Random pinning in a harmonic edge-centred honeycomb lattice: the zero-point energy

Atoms of mass 1 (A) and 3 (B) on the infinite edge-centred honeycomb lattice (A sites at the corners of hexagons and B sites on their edges) have one displacement x each. An A site (2/5 of all) has 3 neighbours, and a B site has 2 neighbours. A bond costs ½K(x_i − x_j)², with K = 1, and each B site has a tether ½x². Independently, with probability 1/3, each tether is removed.
Bound the quantum ground-state energy per atom, e, with ħ = 1.

Bounds and ranges, including those in percent, are rounded outwards (lower ends down, upper ends up). Gaps and other percentages come from the printed bounds.

Let ξ = 1 or 0 be the factor on a tether's stiffness, so that ξ_k = ⟨ξᵏ⟩ = 2/3 for every k ≥ 1. With D the force-constant matrix in mass-weighted coordinates, e = ½ tr √D per atom. This is 0.621195 to 0.621196 if every ξ = 1, and 0.552162 to 0.552195 if every ξ = 0. It is jointly concave in the ξ's and, as a trace norm, jointly convex in their square roots. By Jensen's inequality, the uniform crystal with ξ = 2/3 gives e ≤ 0.6011, and that with ξ = 4/9 = ⟨√ξ⟩² gives e ≥ 0.5864. Raising one ξ lowers D^(−1/2), and with it the slope of e in any other, so e is also concave in the probability. Two pure domains thus give e ≥ 2/3 × 0.621195 + 1/3 × 0.552162 ≥ 0.5981.

At most μ₀ = 1 mode per atom can have ω > 0. The moments μ_k = tr Dᵏ per atom are sums over closed walks on the atoms. Staying has the weight 3/m on A and (2 + ξ)/m on B, and stepping along a bond −K/m. Using one tether j times brings a factor ξ_j:
μ₁ = 1.6 + 0.2ξ₁ = 26/15
μ₂ = 14/3 + (4/15)ξ₁ + (1/15)ξ₂ = 44/9
μ₃ = 692/45 + (2/3)ξ₁ + (2/15)ξ₂ + (1/45)ξ₃ = 430/27
μ₄ = 7006/135 + (344/135)ξ₁ + (16/45)ξ₂ + (8/135)ξ₃ + (1/135)ξ₄ = 4364/81

Now 2e sums ω over the modes, and μ_k sums ω²ᵏ. By Hölder's inequality, e ≤ ½√(μ₀μ₁) ≤ 0.6583 and e ≥ ½√(μ₁³/μ₂) ≥ 0.5160. Polynomials that are nonnegative for ω ≥ 0 and have no odd power beyond ω, summed over the modes, do better:
(ω − 1)²(ω − 2)²(ω² + 6ω + 11) = ω⁶ − 12ω⁴ + 75ω² − 108ω + 44 ≥ 0, so 216e ≤ 44μ₀ + 75μ₁ − 12μ₂ + μ₃, or e ≤ 0.6077.
ω(ω − 1)²(ω − 2)²(11ω³ + 66ω² + 139ω + 108) = 11ω⁸ − 114ω⁶ + 411ω⁴ − 740ω² + 432ω ≥ 0, so 864e ≥ 740μ₁ − 411μ₂ + 114μ₃ − 11μ₄, or e ≥ 0.5743.

Such polynomials with n double roots need the moments up to μ_2n, and the best roots are Gauss nodes. The moments are exact, from an expansion in the fluctuations of ξ with the listed number of terms.
n | μ_2n/μ_(2n−1) | terms | e ≥ | e ≤ | gap/upper bound | seconds from n − 1 to n
2 | 3.38 | 20 | 0.5862 | 0.6031 | 2.8% | 0.001
3 | 3.44 | 44 | 0.5920 | 0.6004 | 1.4% | 0.001
4 | 3.46 | 92 | 0.59720 | 0.59907 | 0.31% | 0.001
5 | 3.48 | 188 | 0.59778 | 0.59891 | 0.19% | 0.002
6 | 3.50 | 368 | 0.59850 | 0.59883 | 0.055% | 0.002
8 | 3.53 | 1340 | 0.598728 | 0.598795 | 0.011% | 0.004
10 | 3.56 | 4761 | 0.598774 | 0.598791 | 0.0028% | 0.01
11 | 3.57 | 8862 | 0.598779 | 0.598790 | 0.0018% | 0.03
In all, 0.598779 ≤ e ≤ 0.598790.

The random mixture lies 0.097% to 0.102% above two pure domains. At other probabilities, with n = 15:
probability | μ₁ | μ₂ | e ≥ | e ≤ | excess over domains
0.1 | 1.78 | 149/30 | 0.614514 | 0.614515 | 0.035% to 0.037%
0.25 | 1.75 | 59/12 | 0.604428 | 0.604430 | 0.079% to 0.082%
0.5 | 1.7 | 29/6 | 0.587417 | 0.587420 | 0.122% to 0.127%
0.75 | 1.65 | 4.75 | 0.570065 | 0.570085 | 0.108% to 0.117%
0.9 | 1.62 | 4.7 | 0.559391 | 0.559457 | 0.05% to 0.08%